The magnetization curve of a spin-(½, 1) Heisenberg strip with two sites, one triangle and five squares per cell

Each cell n ∈ ℤ has spins aₙ and bₙ of lengths ½ and 1 (ħ = 1), and

H = H₀ − h Sᶻ_total, with H₀ = Σₙ [aₙ·aₙ₊₁ + 0.5 (aₙ·bₙ₊₁ + bₙ·aₙ₊₂ + bₙ·bₙ₊₁) + aₙ·aₙ₊₂].

Bound M, the ground state's Sᶻ per cell, for h ≥ 0.

Bounds on energies, M and h are rounded outwards (lower ones down, upper ones up). Widths come from the printed bounds.

Let e(h) be the ground-state energy per cell. At h = 3.2, the translates of

K = 0.5 a₁·a₂ + 0.5 a₂·a₃ + 0.5 a₁·b₂ + 0.5 b₁·a₃ + a₁·a₃ + 0.5 b₁·b₂ − 1.5 aᶻ₁ − 0.2 aᶻ₂ − 1.5 aᶻ₃ − 1.6 bᶻ₁ − 1.6 bᶻ₂

add up to H. The lowest sectors of K begin at −3.124 for total Sᶻ = ½ (18 states), −3.691 for 3/2 (12), −3.7143 for 5/2 (5) and −3.3 for 7/2 (1). So e(3.2) ≥ −3.715.

Below, L ≤ e comes in the same way from clusters of up to nine spins, with optimized weights. These are separate certificates, which are not printed, and L(3.2) = −3.55 improves on the bound from K. A matrix-product state with ⟨H₀⟩ ≤ ε and magnetization m (both rounded safely) gives e ≤ U = ε − hm, rounded up. Reversing all spins shows that M ≥ 0 for h > 0. A ground state at h is a trial state at h′, so (h′ − h)M ≤ U(h) − L(h′), and the best h′ on each side gives the last column. A cluster certificate proves M = 1.5 for h > 4.300.

h | ε | m | U | L | proved M
0 | −1.3468 | 0 | −1.3468 | −1.539 | within ±0.37
0.4 | −1.3193 | 0.1165 | −1.3659 | −1.566 | 0 to 0.53
0.8 | −1.2107 | 0.3006 | −1.4511 | −1.646 | 0 to 0.70
1.2 | −1.0323 | 0.4766 | −1.6042 | −1.789 | 0.05 to 0.89
1.6 | −0.7008 | 0.7152 | −1.8451 | −2.011 | 0.24 to 1.05
2 | −0.3714 | 0.8986 | −2.1686 | −2.311 | 0.47 to 1.16
2.4 | −0.0417 | 1.0492 | −2.5597 | −2.678 | 0.68 to 1.24
2.8 | 0.2577 | 1.1666 | −3.0087 | −3.102 | 0.87 to 1.30
3.2 | 0.5158 | 1.2493 | −3.4819 | −3.55 | 1.00 to 1.35
3.6 | 0.7094 | 1.3049 | −3.9882 | −4.044 | 1.10 to 1.39
4 | 0.9889 | 1.3782 | −4.5239 | −4.561 | 1.21 to 1.45
4.4 | 1.5 | 1.5 | −5.1 | −5.1 | 1.5

The trial magnetization rises at every step of this grid until it saturates.

At h = 2, the rows 1.2 and 3.2 give (−1.789 + 2.1686)/0.8 ≤ M ≤ (−2.1686 + 3.55)/1.2. That interval depends on the cluster (a run of sites in the order a₁, b₁, a₂, …) as follows. The row a₁…a₃ beats the −3.715 of K on the same cluster, because K has simple weights in place of the optimal ones.

best of up to three clusters of each length, by the sum of both L | L(1.2) | L(3.2) | M(2) | width, as a part of saturation | time
a₁…a₃ | −2.206 | −3.714 | 0 to 1.29 | 86% | 0.05 s
a₁…b₃ | −2.1 | −3.684 | 0.08 to 1.27 | 79% | 0.2 s
a₁…a₄ | −2.032 | −3.614 | 0.17 to 1.21 | 69% | 0.3 s
a₁…b₄ | −1.906 | −3.595 | 0.32 to 1.19 | 58% | 0.8 s
first table (up to 9 spins) | −1.789 | −3.55 | 0.47 to 1.16 | 46% | 2 s

The rounded table can't prove an exactly flat plateau, but it limits how wide one can be. A state of magnetization M has ⟨H₀⟩ ≥ L + hM for every row of the first table. To be a ground state it must lie at or below every trial energy, which is possible only between the fields listed here for chosen values of M.

M | ⟨H₀⟩ ≥ | lowest h | highest h
0 | −1.539 | 0 | (−1.0323 + 1.539)/0.4766 ≤ 1.07
1/2 | −1.189 | (−1.189 + 1.3193)/(0.5 − 0.1165) ≥ 0.33 | (−0.3714 + 1.189)/(0.8986 − 0.5) ≤ 2.06
1 | −0.278 | (−0.278 + 0.7008)/(1 − 0.7152) ≥ 1.48 | (0.5158 + 0.278)/(1.2493 − 1) ≤ 3.19